The first gap of a non-separable three-dimensional optical lattice, without searching the zone

An atom in the infinite continuum has H = −(∂x² + 1.5∂y² + ∂z²) + V, of period 2π in each coordinate, with

V = −C₁ − C₂ − C₃ − 0.3 C₄ − 0.4 C₅
C₁ = cos x
C₂ = cos y
C₃ = cos z
C₄ = cos y cos z
C₅ = cos x cos 2y cos z

All quantities are dimensionless, and Eₙ(k) is the nth Bloch level. Bound Δ = min E₂(k) − max E₁(k).

Bounds are rounded outwards (lower ones down, upper ones up). Percentages and bounds on Δ come from the printed numbers.

First compare with separable potentials. For factors in [−1, 1], a product falls short of 1 by at most the sum of their shortfalls, and is at most the mean of their squares. Both bounds are exact at the origin:

−1 + cos y + cos z ≤ C₄ ≤ 1/2 + (1/4) cos 2y + (1/4) cos 2z
−2 + cos x + cos 2y + cos z ≤ C₅ ≤ 1/2 + (1/6) cos 2x + (1/6) cos 4y + (1/6) cos 2z
V ≥ V₋ = −0.35 − cos x − (1/15) cos 2x − cos y − 0.075 cos 2y − (1/15) cos 4y − cos z − (17/120) cos 2z
V ≤ V₊ = 1.1 − 1.4 cos x − 1.3 cos y − 0.4 cos 2y − 1.7 cos z

Their bands are sums of one-dimensional bands, whose edges are periodic or antiperiodic levels. Leaving out the constants:

axis | V₋: band 1 starts above | V₋: band 2 starts above | V₊: band 1 ends below
x | −0.392 | 0.611 | −0.624
y | −0.296 | 0.790 | −0.475
z | −0.407 | 0.628 | −0.841

So E₁ ≤ 1.1 − 0.624 − 0.475 − 0.841 = −0.84 and, exciting along x, E₂ ≥ −0.35 + 0.611 − 0.296 − 0.407 = −0.442. That proves Δ ≥ 0.398.

Next put walls at x, y, z = ±π. Every Bloch state is allowed by free (Neumann) walls, and every state within hard (Dirichlet) walls obeys any Bloch condition. So at all k, E₂ is at least the second free level N₂, and E₁ at most the first hard level D₁. The box's states separate by parity. Term by term, V ≥ v = −(1×1 + 1×1 + 1×1 + 0.3×1 + 0.4×1) = −3.7.

The factor cosⁿ(x/2) vanishes on the walls, and has ⟨−∂x²⟩ = n²/(8n − 4) and ⟨cos hx⟩ = n!²/[(n − h)!(n + h)!]. The product with n = 2, 2 and 2 has kinetic energy 1/3 + 1/2 + 1/3, and ⟨C₁⟩ = 2/3, ⟨C₂⟩ = 2/3, ⟨C₃⟩ = 2/3, ⟨C₄⟩ = 4/9 and ⟨C₅⟩ = 2/27. So D₁ ≤ −0.996, which with the bound from V₋ gives Δ ≥ 0.554.

N₂ is the least of the second all-even free level and the other parities' lowest ones.

In large bases of sines and cosines, Ritz's method and a Schur complement, with V ≥ −3.7 on the omitted functions, give:

walls | first function | its energy | lowest level | second level
free | 1 | 0 | [−1.172, −1.171] | [0.536, 0.537]
free | sin(z/2) | 0.75 | [−0.054, −0.053] | –
free | sin(y/2) | 0.875 | [0.094, 0.095] | –
free | sin(x/2) | 0.75 | [−0.16740, −0.16739] | –
free | sin(y/2) sin(z/2) | 1.55 | [0.967, 0.968] | –
free | sin(x/2) sin(z/2) | 1.5 | [0.919, 0.920] | –
free | sin(x/2) sin(y/2) | 1.625 | [1.029, 1.030] | –
free | sin(x/2) sin(y/2) sin(z/2) | 2.3 | [1.948, 1.949] | –
hard | cos(x/2) cos(y/2) cos(z/2) | −0.7 | [−1.05942, −1.05941] | –

So N₂ ≥ −0.16740, from the sin(x/2) level, D₁ ≤ −1.05941, and Δ ≥ 0.89201. Conversely, E₂ ≤ −0.16739 at k = (1/2, 0, 0) and E₁ ≥ −1.05942 at (1/2, 1/2, 1/2), so Δ ≤ 0.89203. Reflected in the walls, a box's states are Bloch states, and here the walls lose nothing within the precision. Smaller bases, with at least one function for each level, fall short of that upper bound on Δ as follows.

kinetic energy up to | free functions | N₂ ≥ | D₁ ≤ | Δ ≥ | relative shortfall | time
1 | 10 | −2.66 | −0.69 | −1.97 | 321% | 47 ms
2.5 | 28 | −1.43 | −0.69 | −0.74 | 183% | 0.2 s
5 | 65 | −0.191 | −1.023 | 0.832 | 6.7% | 80 ms
10 | 158 | −0.1677 | −1.0572 | 0.8895 | 0.28% | 0.1 s
20 | 400 | −0.16740 | −1.05937 | 0.89197 | 0.0067% | 0.2 s

Moving one pair of walls to 0 and 2π gives N₂ ≥ −1.144 and D₁ ≤ −0.074 for x; N₂ ≥ −1.108 and D₁ ≤ 0.169 for y; N₂ ≥ −1.151 and D₁ ≤ 0.074 for z. Each of these fails to separate the bands.